13 repelling beads joined by 18 springs

Classical beads a to m move in three dimensions. Each of the springs ab, ac, ad, bc, bd, be, ef, ej, fg, fh, fi, gh, gi, jk, jl, jm, kl, km has the energy r²/2, and each of the 78 pairs of beads adds 1/r, r being their distance. Springs can cross. Enclose the lowest energy E₀.

Bounds are rounded outwards (lower ones down, upper ones up), the best c down, and energies in other dimensions up. Unless stated otherwise, gaps come from the printed bounds.

For any w > 0, 1/r ≥ m(w) − wr²/2 with m = (3/2)w^(1/3), and equality at w = 1/r³. Giving each pair a weight w leaves Σ m(w) plus a quadratic form in the positions, with the matrix Ω = L − L(w), where L is the springs' graph Laplacian and L(w) that of the weights. So Ω ⪰ 0 proves E₀ ≥ Σ m(w).

Equal weights. The degrees are 3, 4, 2, 2, 3, 4, 3, 2, 2, 4, 3, 2, 2, and det(λ − L) = λ(λ − 2)³(λ − 4)³(λ² − 5λ + 1)²(λ² − 8λ + 13). Its lowest nonzero root, 0.2087, must cover the eigenvalue 13w of L(w), so w = 0.01605 (rounded down) and E₀ ≥ 29.51.

Paths. There are 18, 15, 18, 27 pairs at graph distances D = 1, 2, 3, 4. Try w = c/D³. By Cauchy–Schwarz a pair's r² is at most D times the sum of r² along a shortest path, so it loads each spring there by c/D², shared equally among such paths. The loads, divided by c, are
be ef ej: 1 + 5/4 + 12/9 + 18/16 = 4.7083
bc bd fh fi jl jm: 1 + (3/2)/4 + 2/9 + 6/16 = 1.9722
ab fg jk: 1 + 1/4 + 2/9 + 6/16 = 1.8472
ac ad gh gi kl km: 1 + (1/2)/4 = 1.125
Loads up to 1 keep Ω ⪰ 0, so c ≈ 0.2124. The unrounded c gives m ≈ 0.8950, 0.4475, 0.2983, 0.2237 and E₀ ≥ 34.23. Testing Ω directly allows c = 0.3243, for 39.41.

Free weights. E is convex in the Gram matrix of the beads, so its minimum in 12 dimensions is easy to find, and its unrounded distances give the best w, here rounded down.
pairs | D | r | w | m | r in 3D
ab fg jk | 1 | 1.164 | 0.633 | 1.28793 | 1.16
ac ad gh gi kl km | 1 | 0.984 | 1.04 | 1.51974 | 0.98
bc bd fh fi jl jm | 1 | 1.244 | 0.519 | 1.20544 | 1.24
be ef ej | 1 | 1.918 | 0.141 | 0.78072 | 1.92
ae eg ek | 2 | 3.083 | 0.0341 | 0.48642 | 3.08
bf bj fj | 2 | 3.323 | 0.0272 | 0.45111 | 3.32
cd hi lm | 2 | 1.852 | 0.157 | 0.80920 | 1.85
ce de eh ei el em | 2 | 2.901 | 0.0409 | 0.51681 | 2.90
af aj bg bk fk gj | 3 | 4.370 | 0.0119 | 0.34246 | 4.37
bh bi bl bm cf cj df dj fl fm hj ij | 3 | 4.168 | 0.0138 | 0.35979 | 4.17
ag ak gk | 4 | 5.340 | 0.00656 | 0.28080 | 5.34
ah ai al am cg ck dg dk gl gm hk ik | 4 | 5.137 | 0.00737 | 0.29191 | 5.14
ch ci cl cm dh di dl dm hl hm il im | 4 | 4.938 | 0.0083 | 0.30370 | 4.76–5.11
Ω has the diagonal 0.187, 2.055, 0.168, 0.168, 2.229, 2.055, 0.187, 0.168, 0.168, 2.055, 0.187, 0.168, 0.168, and exact elimination finds only the positive pivots 0.187, 1.33, 0.04, 0.02, 0.442, 1.04, 0.109, 0.006, 0.003, 0.03, 0.08, 0.005. So E₀ ≥ 45.260. Weights of 14 digits (0.02 s) give 45.3064, and with the best of 150 descents in 3D,
45.3064 ≤ E₀ ≤ 45.3110.

Relative to the upper bound, the gap is 35% with equal weights, 24% with paths, 13% with the best c and 0.010% with free weights. The relaxed optimum spans 5 dimensions (numerically), with Σx² = 42.4, 42.4, 1.71, 1.71, 1.71 along its principal axes. The trial has Σx² = 42.5, 42.5, 5.14. Of the gap, from unrounded values, under 0.1% is the quadratic form Ω, and the tangents lose over 99.9%, led by the row of ch (99.7%). The best energies found in 1D (62.0563) and in 2D (45.4427) obey the same bound.